A spin-6 Bose gas with collision energies 0, 1, 2, 0, 6, 8, 1: bounds for all particle numbers

N bosons of spin f = 6 share one spatial mode, so each has 13 states. With n_F the number of pairs of total spin F = 0, 2, 4, 6, 8, 10, 12,
H = n₂ + 2 n₄ + 6 n₈ + 8 n₁₀ + n₁₂.
Bound the ground-state energy E_N for every N, and the energy per pair e = lim 2E_N/N².

Bounds are rounded outwards (lower ones down, upper ones up), and the certificate's constant and x_F terms down. Gaps and percentages come from the printed numbers, and pair fractions are rounded to sum to 1.

The energy per pair is linear in the fractions x_F of pairs with each F, and any condensate bounds it from above. In one Zeeman state the x_F are squared Clebsch–Gordan coefficients, and the energies are about 1 for |6⟩, 4.348 for |5⟩, 4.454 for |4⟩, 3.041 for |3⟩, 3.032 for |2⟩, 2.831 for |1⟩ and 2.709 for |0⟩. The lowest has x = (0, 0, 0, 0, 0, 0, 1). Among all superpositions of two Zeeman states, the following have the two lowest interior minima. The state √p |1⟩ + √(1 − p) |−1⟩ has at most 2.8315 p² + 2.8315 (1 − p)² + 2.3140 p(1 − p), which is at most 1.995 at p = 1/2. The state √p |2⟩ + √(1 − p) |0⟩ has at most 3.0323 p² + 2.7090 (1 − p)² + 2.6416 p(1 − p), which is at most 2.088 at p = 0.448. A search over all 13 amplitudes finds nothing below the best of these, so e ≤ 1.000, with x ≈ (0, 0, 0, 0, 0, 0, 1.000).

For k = 1, …, 12, the rank-k multipole's square, N + 2 Σ R_k(F) n_F with the 6j symbol R_k(F) = 13{6 6 F; 6 6 k}, isn't negative. So G_k = Σ R_k(F) x_F ≥ −1/(N − 1), which tends to 0. Minimizing over the x_F under such conditions bounds e from below. Start from e ≥ 0 at x₀ = 1, and each time impose the violated one that gains most. Only the closest runners-up are named, and bounds come from the unrounded minima.
1. G₅ = (−5236 x₀ − 578 x₂ + 2320 x₄ − 903 x₆ − 930 x₈ + 1749 x₁₀ + 484 x₁₂)/5236 is −1 there. Imposing G₅ ≥ 0 gives e ≥ 0.560, at x₄ ≈ 0.280 and x₆ ≈ 0.720. In its place, G₁ (which was −1.0) would give 0.368, G₇ (which was −1.0) would give 0.181 and G₃ (which was −1.0) would give no gain.
2. G₈ = (49742 x₀ − 23902 x₂ + 17461 x₄ − 16485 x₆ + 18657 x₈ + 6193 x₁₀ + 121 x₁₂)/49742 is −0.140 there. Imposing G₈ ≥ 0 gives e ≥ 0.727, at x₀ ≈ 0.062, x₄ ≈ 0.364 and x₆ ≈ 0.574. In its place, G₇ (which was −0.073) would give 0.689, G₄ (which was −0.30) would give 0.639 and G₁ (which was −0.57) would give 0.614.
3. G₇ = (−106590 x₀ + 36822 x₂ − 6935 x₄ − 8145 x₆ + 8145 x₈ + 29425 x₁₀ + 1089 x₁₂)/106590 is −0.130 there. Imposing G₇ ≥ 0 gives e ≥ 0.962, at x₀ ≈ 0.0375, x₂ ≈ 0.0824 and x₁₂ ≈ 0.8801. In its place, G₉ (which was −0.095) would give 0.915.
4. G₁₁ = (−208012 x₀ + 100947 x₄ + 42504 x₆ + 5566 x₈ + 208 x₁₀ + x₁₂)/208012 is −0.0375 there. Imposing G₁₁ ≥ 0 gives e ≥ 0.963, at x₀ ≈ 0.0073, x₄ ≈ 0.0019, x₆ ≈ 0.0311 and x₁₂ ≈ 0.9597.
5. G₉ = (−9044 x₀ + 4522 x₂ − 3192 x₄ + 1505 x₆ + 2762 x₈ + 349 x₁₀ + 4 x₁₂)/9044 is −0.0024 there. Imposing G₉ ≥ 0 gives e ≥ 0.979, at x₀ ≈ 0.0035, x₂ ≈ 0.0004, x₆ ≈ 0.0171 and x₁₂ ≈ 0.9790.
All 12 now hold. As Σ x_F = 1,
x₂ + 2 x₄ + 6 x₈ + 8 x₁₀ + x₁₂ ≥ 0.9786 + 7.2 G₈ + 1.22 G₁₁ + 6.96 G₉ + 0.3583 x₄ + 0.1626 x₈ + 5.8551 x₁₀,
so for every N, 0.9786 N(N − 1) − 15.38 N ≤ 2E_N ≤ N(N − 1). This certificate is rounded. The unrounded one, which isn't printed, proves the stronger 0.979.

Unrounded, the best condensate has, for k ≤ 8, G₁ ≈ 0.86, G₂ ≈ 0.63, G₃ ≈ 0.39, G₄ ≈ 0.21, G₅ ≈ 0.092, G₆ ≈ 0.034, G₇ ≈ 0.010, G₈ ≈ 0.0024. Its excess of 0.0214 over 0.9786 comes from the certificate's terms (multiplier times value in the unrounded state), led by 7.2·0.00243 for G₈ (82%) and 6.96·0.000442 for G₉ (14%). The other 4% is rounding.

Any q of the bosons have at least the q-particle ground energy, so that energy per pair also bounds e. It can be taken for the plain H, or after subtracting the best multiples of the G_k.
q | levels | e ≥, plain | e ≥, with G_k | gap | time
2 | 7 | 0.000 | 0.979 | 0.84% | 2 ms
3 | 25 | 0.000 | 0.981 | 0.76% | 0.1 s
4 | 86 | 0.847 | 0.995 | 0.20% | 0.4 s
6 | 676 | 0.957 | 0.999 | 0.040% | 0.8 s
Gaps are shares of 318/91 − 1.000, the gain over the mean pair energy. So 0.999 ≤ e ≤ 1.000, with the lower bound from the row q = 6, whose own certificate isn't printed.

At finite N, the bounds on E_N are:
N | ≥ (same certificate) | ≥ (linear program at this N) | ≤ (diagonalization) | ≤ (condensate)
4 | −24.9 | 0.7 | 5.1 | 6.0
5 | −28.7 | 1.8 | 9.6 | 10.0
6 | −31.5 | 3.5 | 14.4 | 15.0
8 | −34.2 | 8.6 | 27.8 | 28.0
9 | −34.0 | 13.1 | 36.0 | 36.0